Lowest energy at 8 flux quanta per cell in a square lattice with plane group p4

A spinless charge in the infinite plane has H = (−i∇ − A)² + V, with

V = 0.2 C₁ + 0.4 C₂
C₁ = cos 2x + cos 2y
C₂ = cos(2x + y) + cos(x − 2y)

Lengths are in units of a/2π and energies of (2πħ/a)²/2m, for a square of side a. Reciprocal vectors G = (h, j) have integer entries, and |G|² = h² + j². The field B = curl A is uniform, and B times the cell's area is 2π × 8. Bound the bottom E₀ of the spectrum.

Bounds are rounded outwards (lower ones down, upper ones up) unless marked ≈, and the factors exp(−X/2) and √(1 − exp(−X)) below are rounded up. Percentages come from the printed numbers.

The cell's area is 4π², so B ≈ 1.2732395, and without V the Landau levels are (2n + 1)B. Term by term V ≥ −(0.2×2 + 0.4×2) = −1.2, and subdividing the cell proves V ≥ v = −0.95. Hence E₀ ≥ B + v ≥ 0.323. By the diamagnetic inequality, E₀ is also at least its value with no field, which plane waves put above −0.043. To mix the two, let K = (−i∇ − A)² ≥ B and write H = 0.8K + (0.2K + V). The bracket is at least the bottom of −0.2∇² + V, which plane waves put above −0.209. So E₀ ≥ 0.8B − 0.209 ≥ 0.809, better than either.

Let P project on the lowest Landau level. It turns a wave exp(iG·r) into exp(−X/2) times a unitary, with X = |G|²/2B. These are the waves of V and V²:

wave | G² | sum of coefficients' sizes ≤ | X | exp(−X/2) ≤
C₁ | 4 | 2 | 1.571 | 0.456
C₂ | 5 | 2 | 1.963 | 0.375
C₃ = cos x + cos y | 1 | 2 | 0.393 | 0.822
C₄ = cos(2x − y) + cos(x + 2y) | 5 | 2 | 1.963 | 0.375
C₅ = cos 2x cos 2y | 8 | 1 | 3.142 | 0.208
C₆ = cos(3x − y) + cos(x + 3y) | 10 | 2 | 3.93 | 0.141
C₇ = cos(3x − 2y) + cos(2x + 3y) | 13 | 2 | 5.11 | 0.078
C₈ = cos 4x + cos 4y | 16 | 2 | 6.28 | 0.044
C₉ = cos(4x + y) + cos(x − 4y) | 17 | 2 | 6.68 | 0.036
C₁₀ = cos(4x + 2y) + cos(2x − 4y) | 20 | 2 | 7.85 | 0.020

So ‖PVP‖ ≤ 0.4×0.456 + 0.8×0.375 = 0.4824. Each wave leaks out of the level with amplitude √(1 − exp(−X)), so the squared coupling to higher levels is at most (0.4×0.891 + 0.8×0.928)² ≤ 1.208. It's also at most ‖PV²P‖, and
V² = 0.2 + 0.08 C₃ + 0.08 C₄ + 0.08 C₅ + 0.16 C₆ + 0.08 C₇ + 0.02 C₈ + 0.08 C₉ + 0.08 C₁₀
makes that at most 0.2 + 0.16×0.822 + 0.16×0.375 + 0.08×0.208 + 0.32×0.141 + 0.16×0.078 + 0.04×0.044 + 0.16×0.036 + 0.16×0.02 ≤ 0.477. The two blocks of H are at least B − 0.4824 ≥ 0.7908 and 3B + v ≥ 2.8697. The 2×2 matrix with that diagonal and squared coupling 0.477 gives E₀ ≥ 0.582, which is no improvement. From above, the level's Gaussian state damps each wave by exp(−X). Centred at (1/3, 1/2)π, where C₁ ≈ −1.500 and C₂ ≈ −1.366, it gives E₀ ≤ 1.135.

The unitaries for (1, 0) and (0, 1) commute up to exp(±2πi × 1/8), so they reduce to 8×8 clock and shift matrices, times phases exp(iθ₁) and exp(iθ₂). Now let P keep N levels. At each θ, Ritz's method gives an upper bound. Any E < (2N + 1)B + v is a lower one if no eigenvalue falls below it on subtracting [PV²P − (PVP)²]/[(2N + 1)B + v − E] (Schur). The best state's energy is stationary in θ, so a grid of half-spacing δ misses it by at most ½Σ|V(G)|(|h| + |j|)²δ² ≈ 4.40δ², an allowance that the lower bounds include.

N | (2N + 1)B + v | E₀ ≥ | E₀ ≤ | width/(B − E₀) | allowance for θ | time
1 | 2.87 | 0.942 | 1.030 | 32% | 0.0021 | 0.3 s
2 | 5.42 | 0.989 | 1.024 | 13% | 0.00023 | 0.8 s
4 | 10.51 | 0.9989 | 1.0027 | 1.4% | 2.6×10⁻⁵ | 1.4 s
8 | 20.70 | 0.999503 | 0.999551 | 0.018% | 2.6×10⁻⁵ | 4.0 s
14 | 35.97 | 0.999505 | 0.999532 | 0.0099% | 2.6×10⁻⁵ | 10 s

So 0.999505 ≤ E₀ ≤ 0.999532, and the lattice lowers the energy by between 0.273707 and 0.273735. The lowest level's upper bound alone finds 89% of the proved 0.273707. At other fields:

flux quanta | B | E₀ | B − E₀
0 | 0 | [−0.043, −0.042] | [0.042, 0.043]
4 | 0.6366 | [0.484, 0.486] | [0.150, 0.153]
8 | 1.2732395 | [0.999505, 0.999532] | [0.273707, 0.273735]
16 | 2.5465 | [2.123, 2.125] | [0.421, 0.424]